An organic radical with 14 nuclei, in a field

An electron spin 1/2 has H = 90 Sᶻ + Σ A S·I (model values, MHz) with 1 × ³¹P (I = 1/2, A = 40), 3 × ²H (I = 1, A = 12), 6 × ¹H (I = 1/2, A = 8) and 4 × ¹H (I = 1/2, A = 6). Bound the lowest energy E at M = Sᶻ + Σ Iᶻ = −5, 0 and 5.

Bounds are rounded outwards (lower ones down, upper ones up), and the pieces' minima and the coefficients in Hψ/ψ are rounded down. Gains and percentages come from the printed bounds.

A star of bonds has no sign problem, so by Perron–Frobenius each group's total spin K is maximal in the lowest state, K = (1/2, 3, 3, 2). Give each a piece A S·K + βSᶻ − μm, with m = Sᶻ + Kᶻ. These sum to H − μM if Σβ = 90 + 3μ, and then E ≥ μM + the sum of their minima. Their lower Breit–Rabi levels are −A/4 − μm − ½√(A²(K+½)² + 2Aβm + β²), or AK/2 ± β/2 − μm in the stretched states m = ±(K+½). With μ = 0, β = (59, 13, 9, 9) gives E ≥ −45.641 − 29.044 − 19.500 − 12.317 = −106.502 at every M.

Barta's bound is E ≥ min Hψ/ψ for any ψ > 0, with the off-diagonal elements made negative. View a group as 2K qubits with n up, and take ψ = Π zⁿ. To the diagonal energy, flip-flops add −Σ|A|z(2K − n)/2 with the electron up, and −Σ|A|n/(2z) with it down.

M = −5. The basis state Sᶻ = −1/2, Kᶻ = (1/2, 0, −3, −2) gives E ≤ −(90 + 40×1/2 − 8×3 − 6×2)/2 = −37. With μ = −4 the minima are:
  A = 40, β = 12, at m = 0: −10 − ½√(40² + 12²) ≥ −30.881
  A = 12, β = 29, at m = −3/2: −3 − 6 − ½√(42² − 1044 + 29²) ≥ −28.755
  A = 8, β = 24, at m = −5/2: −2 − 10 − ½√(28² − 960 + 24²) ≥ −22.000
  A = 6, β = 13, at m = −3/2: −1.5 − 6 − ½√(15² − 234 + 13²) ≥ −13.825
So E ≥ −30.881 − 28.755 − 22.000 − 13.825 + 20 = −75.461. With z = (1.5, 0.95, 0.48, 0.32), Hψ/ψ is at least:
  electron up, Σn = 3: −80.56 + 50n₁ + 11.7n₂ + 5.92n₃ + 3.96n₄, least at (0, 0, 0, 3): −68.68
  electron down, Σn = 4: 1 − 33.334n₁ − 12.316n₂ − 12.334n₃ − 12.375n₄, least at (1, 0, 0, 3): −69.459
So E ≥ −69.459 by Barta. Diagonalizing 41 states certifies [−54.9902, −54.9901], with ⟨Kᶻ⟩ ≈ (0.21, −1.05, −2.17, −1.72).

M = 0. The basis state Sᶻ = −1/2, Kᶻ = (1/2, 3, −1, −2) gives E ≤ −(90 + 40×1/2 + 12×3 − 8×1 − 6×2)/2 = −63. With μ = −2.7 the minima are:
  A = 40, β = 25, at m = 0: −10 − ½√(40² + 25²) ≥ −33.585
  A = 12, β = 21.9, at m = 1/2: −3 + 1.35 − ½√(42² + 262.8 + 21.9²) ≥ −26.683
  A = 8, β = 21, at m = −1/2: −2 − 1.35 − ½√(28² − 168 + 21²) ≥ −19.606
  A = 6, β = 14, at m = −3/2: −1.5 − 4.05 − ½√(15² − 252 + 14²) ≥ −12.050
So E ≥ −33.585 − 26.683 − 19.606 − 12.050 = −91.924. With z = (1.9, 1.9, 1.9, 1), Hψ/ψ is at least:
  electron up, Σn = 8: −165 + 58n₁ + 17.4n₂ + 11.6n₃ + 6n₄, least at (0, 0, 4, 4): −94.6
  electron down, Σn = 9: 1 − 30.527n₁ − 9.158n₂ − 6.106n₃ − 6n₄, least at (1, 6, 2, 0): −96.687
So E ≥ −96.687 by Barta. Diagonalizing 114 states certifies [−74.504, −74.503], with ⟨Kᶻ⟩ ≈ (0.36, 1.26, −0.22, −1.03).

M = 5. The basis state Sᶻ = −1/2, Kᶻ = (1/2, 3, 3, −1) gives E ≤ −(90 + 40×1/2 + 12×3 + 8×3 − 6×1)/2 = −82. With μ = −1.7 the minima are:
  A = 40, β = 41.9, at m = 0: −10 − ½√(40² + 41.9²) ≥ −38.964
  A = 12, β = 15, at m = 5/2: −3 + 4.25 − ½√(42² + 900 + 15²) ≥ −25.625
  A = 8, β = 15, at m = 1/2: −2 + 0.85 − ½√(28² + 120 + 15²) ≥ −17.951
  A = 6, β = 13, at m = 1/2: −1.5 + 0.85 − ½√(15² + 78 + 13²) ≥ −11.513
So E ≥ −38.964 − 25.625 − 17.951 − 11.513 − 8.5 = −102.553. With z = (3, 5.1, 8.1, 11), Hψ/ψ is at least:
  electron up, Σn = 13: −571 + 80n₁ + 36.6n₂ + 36.4n₃ + 36n₄, least at (0, 3, 6, 4): −98.8
  electron down, Σn = 14: 1 − 26.667n₁ − 7.177n₂ − 4.494n₃ − 3.273n₄, least at (1, 6, 6, 1): −98.966
So E ≥ −98.966 by Barta. Diagonalizing 41 states certifies [−88.434, −88.433], with ⟨Kᶻ⟩ ≈ (0.45, 2.54, 2.04, 0.42).

Each bound's distance from the upper end of E's enclosure, relative to that end's gain below the basis state. The last two bounds optimize a log ψ that is quadratic in the n's:
M | gain | pieces | Barta | quadratic, lower | quadratic, upper
−5 | 17.9901 | 114% | 80% | −55.44 (2.5%) | −54.9835 (0.037%)
0 | 11.503 | 151% | 193% | −75.39 (7.7%) | −74.481 (0.19%)
5 | 6.433 | 219% | 164% | −89.23 (12%) | −88.409 (0.37%)